Handy–Bessis bounds for the potential −5/r + 2r³ (four dimensions, ℓ = 1)

A particle in four dimensions has H = p² + V(r), with V = −5/r + 2r³ and ħ = 2m = 1. Its angular momentum is ℓ = 1. Bound the lowest level of this sector, E₀.

Bounds, including derived ones, are rounded outwards (lower ones down, upper ones up). Widths and widening factors come from the printed numbers.

The reduced radial function u obeys −u″ + Uu = Eu, with U = 3.75r⁻² − 5r⁻¹ + 2r³, and vanishes at the origin like r^(5/2). The lowest state has no node, so μₜ = ∫rᵗ Gu dr, with G = r^(5/2), are the moments of a positive measure. For a test function Gh, (H − E)Gh = GR with
  R = −h″ − 5r⁻¹h′ + (2r³ − 5r⁻¹ − E)h.
At E = E₀, ∫GRu dr = 0. Taking h = rᵗ gives
  2μₜ₊₃ − Eμₜ − 5μₜ₋₁ − t(t + 4)μₜ₋₂ = 0
With μ₀ = 1, in terms of E, μ₁, μ₋₁ and μ₂,
  μ₃ = 0.5E + 2.5μ₋₁
  μ₄ = 2.5 + 0.5Eμ₁ + 2.5μ₋₁
  μ₅ = 6 + 2.5μ₁ + 0.5Eμ₂
  μ₆ = 0.25E² + 10.5μ₁ + 1.25Eμ₋₁ + 2.5μ₂

Their Hankel matrix must be positive, also when weighted by r⁻¹. For instance,
  μ₁μ₃ − μ₂² = 0.5Eμ₁ + 2.5μ₁μ₋₁ − μ₂² ≥ 0
  μ₂μ₄ − μ₃² = −0.25E² + 2.5μ₂ − 2.5Eμ₋₁ + 0.5Eμ₁μ₂ + 2.5μ₂μ₋₁ − 6.25μ₋₁² ≥ 0
Where that fails, some h has R > 0, which the integral above forbids at E₀. At E = 2,
  h = r³ + 2000r² − 7000r + 6860
  h′ = 3r² + 4000r − 7000
  h″ = 6r + 4000
  R = 2r⁶ + 4000r⁵ − 14000r⁴ + 13718r³ − 4005r² + 3979r − 2720 + 700r⁻¹
R is positive for r > 0, with minimum 170 at r ≈ 1.67. As h > 0 too, the local energy E + R/h exceeds E, and E₀ > 2 (Barta).
At E = 9,
  h = r⁵ + 400r⁴ − 2100r³ + 2000r² + 4700r − 6963
  h′ = 5r⁴ + 1600r³ − 6300r² + 4000r + 4700
  h″ = 20r³ + 4800r² − 12600r + 4000
  R = 2r⁸ + 800r⁷ − 4200r⁶ + 3991r⁵ + 5795r⁴ + 2929r³ − 20300r² − 8200r + 15167 + 11315r⁻¹
R is positive for r > 0, with minimum 60 at r ≈ 1.57. Here h changes sign at r ≈ 1.87. Kept only where h < 0, so that hR < 0, the test function is a trial state of energy below E, so E₀ < 9.
The table has the best bounds found as more moments are used, each with an exactly checked h. Diagonalization guides the search for E. The interval's width is relative to the first excitation energy in this sector, E₁ − E₀ ≈ 9.12.

moments up to | matrix size | E₀ | width | seconds
r⁴ | 3 | none | — | 0.02
r⁶ | 4 | [2.2, 16.7] | 1.6 | 0.04
r⁸ | 5 | [4.91, 7.9] | 0.33 | 0.04
r¹⁰ | 6 | [4.99, 5.22] | 0.025 | 0.04
r¹² | 7 | [5.146, 5.180] | 0.0037 | 0.05
r¹⁴ | 8 | [5.1569, 5.1625] | 6.1×10⁻⁴ | 0.07
r¹⁶ | 9 | [5.1577, 5.15890] | 1.3×10⁻⁴ | 0.09
r²⁰ | 11 | [5.158690, 5.158723] | 3.6×10⁻⁶ | 0.1
r²⁴ | 13 | [5.15871428, 5.15871485] | 6.3×10⁻⁸ | 0.2

With moments up to r¹⁰: leaving out the matrix weighted by r⁻¹ widens the interval to [4.99, 5.27], by a factor of 1.2. Any positive factor may multiply both the measure and the test function, which changes the recursion. With moments up to r¹⁰, and factors scaled to the diagonalized state's size:

factor | E₀ | width
exp(−r) | [5.114, 5.23] | 0.013
exp(−3r) | [5.07, 5.174] | 0.011
exp(−7r) | [5.02, 5.34] | 0.035
exp(−0.5r²) | [5.1563, 5.170] | 0.0015
exp(−r²) | [5.1544, 5.15891] | 4.9×10⁻⁴
exp(−3r²) | ≤ 6.0 | —

With the factor exp(−r²),
  R = −h″ + (4r − 5r⁻¹)h′ + (2r³ − 4r² + 12 − 5r⁻¹ − E)h
  2μₜ₊₃ − 4μₜ₊₂ + [4(t + 3) − E]μₜ − 5μₜ₋₁ − t(t + 4)μₜ₋₂ = 0
At E = 5.08,
  h = r⁵ + 500r⁴ − 3000r³ + 6700r² − 8200r + 8020
  h′ = 5r⁴ + 2000r³ − 9000r² + 13400r − 8200
  h″ = 20r³ + 6000r² − 18000r + 13400
  R = 2r⁸ + 996r⁷ − 8000r⁶ + 25426.92r⁵ − 31745r⁴ − 10465r³ + 66884r² − 60044r + 16098.4 + 900r⁻¹
R is positive for r > 0, with minimum 18 at r ≈ 0.898. Also h > 0, so E₀ > 5.08.
At E = 5.27,
  h = r³ − 3.8r² + 8r − 13
  h′ = 3r² − 7.6r + 8
  h″ = 6r − 7.6
  R = 2r⁶ − 11.6r⁵ + 31.2r⁴ − 39.27r³ − 8.974r² + 83.84r − 81.89 + 25r⁻¹
R is positive for r > 0, with minimum 0.073 at r ≈ 0.828. Here h changes sign at r ≈ 2.64, so E₀ < 5.27.

moments up to | E₀ with this factor | width | seconds
r⁴ | ≤ 5.51 | — | 0.02
r⁶ | [3.2, 5.24] | 0.22 | 0.04
r⁸ | [5.10, 5.164] | 0.0070 | 0.04
r¹⁰ | [5.1544, 5.15891] | 4.9×10⁻⁴ | 0.04
r¹² | [5.15859, 5.158742] | 1.7×10⁻⁵ | 0.07
r¹⁴ | [5.1587116, 5.1587173] | 6.3×10⁻⁷ | 0.08
r¹⁶ | [5.15871433, 5.15871462] | 3.2×10⁻⁸ | 0.09

E₀ is concave in the coefficient of r⁻¹ in V, with slope ⟨r⁻¹⟩. The same method gives E₀ ≥ 4.5256399 at −5.6 and E₀ ≥ 5.7820118 at −4.4. The chords to E₀ ≤ 5.15871462 at −5 put ⟨r⁻¹⟩ in [1.038, 1.056], and diagonalization gives 1.047.

Perturbation theory about the Coulomb potential −15/r, whose lowest state is r^(5/2) exp(−3r), multiplies that state by 1 + h₁ + h₂ + …, with
  h₁ = (216r − 28r² − 16r³ − 9r⁴)/108
  h₂ = (13484380r² − 3777200r³ − 1565235r⁴ − 605304r⁵ + 341460r⁶ + 110160r⁷ + 25515r⁸)/7348320
Its partial sums, of the terms as rounded, compare with the best bounds on E₀ as follows.

order | energy term | sum | (sum − nearer bound)/(E₁ − E₀)
0 and 1 | 55/9 ≈ 6.111 | 6.111 | 0.10
2 | −8837/4374 ≈ −2.020 | 4.091 | −0.12
3 | ≈ 6.504 | 10.595 | 0.60
4 | ≈ −66.021 | −55.426 | −6.6
5 | ≈ 1056.444 | 1001.018 | 110

Let E* be the lowest level for ℓ = 2. With test functions r^(7/2) exp(−r²) h,
  R = −h″ + (4r − 7r⁻¹)h′ + (2r³ − 4r² + 16 − 5r⁻¹ − E)h
  2μₜ₊₃ − 4μₜ₊₂ + [4(t + 4) − E]μₜ − 5μₜ₋₁ − t(t + 6)μₜ₋₂ = 0
  μ₃ = −8 + 0.5E + 2.5μ₋₁ + 2μ₂
  μ₄ = −13.5 + E − 10μ₁ + 0.5Eμ₁ + 8.5μ₋₁ + 4μ₂
  μ₅ = −19 + 2E − 17.5μ₁ + Eμ₁ + 17μ₋₁ − 4μ₂ + 0.5Eμ₂
At E = 9.987,
  h = r⁵ + 4000r⁴ − 26200r³ + 57900r² − 77100r + 107300
  h′ = 5r⁴ + 16000r³ − 78600r² + 115800r − 77100
  h″ = 20r³ + 48000r² − 157200r + 115800
  R = 2r⁸ + 7996r⁷ − 68400r⁶ + 220626.013r⁵ − 297753r⁴ + 31004.4r³ + 353152.7r² − 354102.3r + 104294.9 + 3200r⁻¹
R is positive for r > 0, with minimum 19 at r ≈ 1.01. Also h > 0, so E* > 9.987.
At E = 10.08,
  h = r³ − 2r² + 9r − 32.3
  h′ = 3r² − 4r + 9
  h″ = 6r − 4
  R = 2r⁶ − 8r⁵ + 26r⁴ − 82.68r³ + 96.36r² + 72.28r − 204.216 + 98.5r⁻¹
R is positive for r > 0, with minimum 0.077 at r ≈ 1.07. Here h changes sign at r ≈ 2.84, so E* < 10.08.
Moments up to r¹⁶ put E* in [9.99395631, 9.99395680], and E* − E₀ in [4.83524169, 4.83524247].